Three proposed lower bounds for three attracting masses, 2, 7 and 7

In the 3D continuum (ħ = 1), three particles with masses 2, 7 and 7 have
H = p₁²/4 + p₂²/14 + p₃²/14 − 3/r₁₂ − 3/r₁₃ − 1/r₂₃.
E is the bottom of the spectrum at zero total momentum, with no exchange symmetry imposed.
Test these claims.
(a) Replace each −g/r by its tangent in r², −3g/(2d) + gr²/(2d³), with g/d³ = 2mᵢmⱼ. All six modes then have frequency √32, so E ≥ 3√32 − 1.5·(252^(1/3) + 252^(1/3) + 98^(1/3)).
(b) With reduced masses 14/9, 14/9 and 7/2, no pair can lie below its own ground state, so E ≥ −7 − 7 − 7/4.
(c) The local energy of exp(−7r₁₂/3 − 7r₁₃/3 − 7r₂₃/4) is at least its value for a large triangle, where the 1/r terms vanish and no cosine exceeds 1: E ≥ (−7 − 7 − 7/4 − 98/9 − 7/3 − 7/3)/4.

Final and intermediate bounds are rounded outwards (lower ones down, upper ones up) unless marked otherwise, with their coefficients rounded in the safe direction. The gap comes from the printed bounds.

1. A trial state. Any state's mean energy bounds E from above. Put r₁₂ = x + y, r₁₃ = x + z, r₂₃ = y + z, with volume r₁₂r₁₃r₂₃ dx dy dz. For the weight exp(−αx − βy − γz), let Π = αβγ. In units of 1/Π³, the overlap (the integral of 1) is 2(α + β + γ)(αβ + αγ + βγ) − 4Π, and the integral of 1/r₁₂ is 2α²β² + (α + β + γ)Π. By parts, ψ = e^(−F) has ⟨p²⟩ = ⟨∇²F⟩/2. Take ψ = exp(−3r₁₂/2 − 3r₁₃/2 − 2r₂₃).
ψ² has (α, β, γ) = (6, 7, 7), Π = 294 and overlap 2·20·133 − 4·294 = 4144. 1/r₁₂ gives 2·42² + 5880 = 9408, 1/r₁₃ gives 2·42² + 5880 = 9408 and 1/r₂₃ gives 2·49² + 5880 = 10682.
Then p₁² gives (3/2)·9408 + (3/2)·9408 = 28224, p₂² gives (3/2)·9408 + 2·10682 = 35476 and p₃² gives (3/2)·9408 + 2·10682 = 35476. The kinetic energy is (1/4)·28224 + (1/14)·35476 + (1/14)·35476 = 12124 and the net attraction is 3·9408 + 3·9408 + 10682 = 67130.
Multiplying the exponents by λ gives ⟨H⟩ ≤ 2.9257λ² − 16.199λ. At λ ≈ 2.768, E ≤ −16.199²/(4·2.9257) ≤ −22.42.

2. A bound that holds. Each of these momenta is conjugate to its pair's separation, and is squared using p₁ + p₂ + p₃ = 0:
k₁₂ = 0.6p₁ − 0.4p₂, k₁₂² = 0.6p₁² + 0.4p₂² − 0.24p₃²
k₁₃ = 0.6p₁ − 0.4p₃, k₁₃² = 0.6p₁² − 0.24p₂² + 0.4p₃²
k₂₃ = p₂/2 − p₃/2, k₂₃² = −p₁²/4 + p₂²/2 + p₃²/2
The kinetic energy is at least 25k₁₂²/112 + 25k₁₃²/112 + k₂₃²/14, term by term:
p₁²: 0.6·(25/112) + 0.6·(25/112) − (1/4)(1/14) = 1/4
p₂²: 0.4·(25/112) − 0.24·(25/112) + (1/2)(1/14) = 1/14
p₃²: −0.24·(25/112) + 0.4·(25/112) + (1/2)(1/14) = 1/14
As ak² − g/r ≥ −g²/(4a), E ≥ −(2·9/(25/112) + 1/(1/14))/4 = −23.66.

3. The claims.
(a) comes to −8.90 (rounded down), and is false: the trial state lies at least 13.52 below it. −1/r is concave in r², so its tangents lie above it, and the number is an upper bound.
(b) comes to −15.75, and is false: the trial state lies at least 6.67 below it. At zero total momentum the pairs' kinetic energies add up to the total only with the weights (mᵢ + mⱼ)/16, which are 9/16, 9/16 and 7/8.
(c) comes to −7.83 (rounded down), and is false: the trial state lies at least 14.59 below it. Those exponents are half the cusp values, so −3/(2r₁₂) − 3/(2r₁₃) − 1/(2r₂₃) is left over and the local energy has no lower bound.

Result: −23.66 ≤ E ≤ −22.42. The gap is 5.5% of the trial state's total binding, 22.42.